Cutting a 12-site piece of the triangular lattice into fragments: lower bounds in the Hubbard model

The sites, with one orbital each, lie on a triangular grid:

   1
 2   3   4   5   6
           7   8
     9  10
      11  12

The 17 nearest-neighbour bonds are 1–2–3–4–5–6, 7–8, 9–10–11–12, 1–3, 4–7, 5–7, 5–8, 6–8, 7–10, 9–11 and 10–12. The Hamiltonian is H = −t Σ hᵢⱼ + U Σ nᵢ↑nᵢ↓, where hᵢⱼ = Σσ (c†ᵢσ cⱼσ + h.c.) hops along a bond. Here t = −1 and U = 3, so energies are in units of |t|.

We bound E₀, the lowest energy of this finite lattice model with 12 electrons, using interacting pieces of at most five sites.

Bounds are rounded outwards (lower ones down, upper ones up), unless marked “about”. Gaps and percentages come from the printed numbers.

From above, the best determinant found, which breaks spin symmetry with |n↑ − n↓| up to 0.73, gives −7.742 and a Lanczos vector of spin 0 over 853,776 determinants gives E₀ ≤ −8.889, with a hopping energy of −14.9. For a lower bound, put xᵢ = nᵢ − 1 and qᵢ = xᵢ²/2. Since Σxᵢ = 0, the on-site terms equal 3Σqᵢ, and any multiple μΣxᵢ can be subtracted. If H is cut into pieces, E₀ is at least the sum of their lowest eigenvalues, each taken over all electron numbers N and spins S (Anderson's bound).

Start with the bonds. Each term is shared equally among those of the 17 pieces that contain it. Here μ = 0. Like pieces share a row.

piece | how many | N, S | energy ≥
h₁₂ + (3/2)(q₁ + q₂) | 1 | 2, 0 | −1.3861
h₁₃ + (3/2)q₁ + q₃ | 5 | 2, 0 | −1.4704
h₃₄ + q₃ + q₄ | 1 | 2, 0 | −1.5616
h₄₅ + q₄ + (3/4)q₅ | 5 | 2, 0 | −1.6098
h₅₆ + (3/4)q₅ + (3/2)q₆ | 3 | 2, 0 | −1.5151
h₅₇ + (3/4)(q₅ + q₇) | 2 | 2, 0 | −1.6599

So E₀ ≥ −1.3861 − 5×1.4704 − 1.5616 − 5×1.6098 − 3×1.5151 − 2×1.6599 = −26.2138. The pieces' ground states disagree: ⟨q₅⟩ is 0.182 in {5, 6} but 0.204 in {5, 7} (the symmetry-averaged trial state has 0.199). Moving a little of a term to the piece where it contributes the higher energy raises the sum.

The next table tunes the shares, then adds a free-electron piece that spans the whole graph (its minimum is −Σ|one-electron levels|), and then lets overlapping pieces trade terms Sᵢ·Sⱼ, xᵢxⱼ and longer hops that cancel in the sum. Each entry has its own tuned μ. A piece that lies inside a larger one is dropped.

pieces | how many | sites in each | equal | tuned | free piece | trades | gap/hopping energy | seconds
bonds | 17 | 2 | −26.22 | −26.18 | −14.50 | −14.50 | 38% | 1.6
stars (a site and its neighbours) | 5 | 4–5 | −10.73 | −9.76 | −9.76 | −9.60 | 4.8% | 2.3
connected triples | 23 | 3 | −16.08 | −12.44 | −11.57 | −11.44 | 17% | 4.8
connected sets of four | 33 | 4 | −16.71 | −10.28 | −10.24 | −9.96 | 7.2% | 15

For the stars, the three steps remove 53%, 0% and 9% of the equal shares' gap. Without the free piece, the tuned bonds do worse than simply dropping U, which gives about −16.69.

Here is a whole certificate on the stars, with the shares from the column “tuned” rounded. Here μ = −0.5. A piece's slack is its mean in the trial state less its bound.

piece | copies | N, S | energy ≥ | slack
h₁₂ + h₁₃ + h₂₃ + 0.2h₃₄ + 3(q₁ + q₂) + 1.95q₃ − 0.1q₄ + 0.5(x₁ + x₂) + 0.55x₃ − 0.1x₄ | 1 | 5, 1/2 | −1.862 | 0.100
0.8h₃₄ + 0.65h₄₅ + 0.5h₄₇ + 0.1h₅₇ + 1.05q₃ + 2.6q₄ − 0.05x₃ + 0.55x₄ + 0.1x₅ + 0.05x₇ | 1 | 4, 0 | −1.641 | 0.289
0.25h₄₅ + 0.1h₄₇ + h₅₆ + h₆₈ + 0.5h₅₇ + 0.9h₅₈ + 0.6h₇₈ + 0.3q₄ + 2.7q₅ + 3q₆ + 0.7q₇ + 2.8q₈ + 0.4x₅ + 0.5(x₆ + x₈) + 0.05x₇ | 1 | 5, 1/2 | −2.182 | 0.142
0.1(h₄₅ + h₅₈) + 0.4(h₄₇ + h₅₇ + h₇₈) + 0.6h₇,₁₀ + 0.2(q₄ + q₈) + 0.3q₅ + 2.35q₇ + 0.55q₁₀ + 0.05x₄ + 0.5x₇ − 0.1x₁₀ | 1 | 5, 1/2 | −1.295 | 0.302
0.4h₇,₁₀ + h₉,₁₀ + h₉,₁₁ + h₁₀,₁₁ + h₁₀,₁₂ + h₁₁,₁₂ − 0.05q₇ + 3(q₉ + q₁₁ + q₁₂) + 2.45q₁₀ − 0.1x₇ + 0.5(x₉ + x₁₁ + x₁₂) + 0.6x₁₀ | 1 | 4, 0 | −2.842 | 0.100

So E₀ ≥ −1.862 − 1.641 − 2.182 − 1.295 − 2.842 = −9.822. The slacks add up to 0.933, which is this certificate's gap, and 32% of that lies in the piece on {4, 5, 7, 8, 10}. The best entry in the table of all the cuts gives −9.60 ≤ E₀ ≤ −8.889.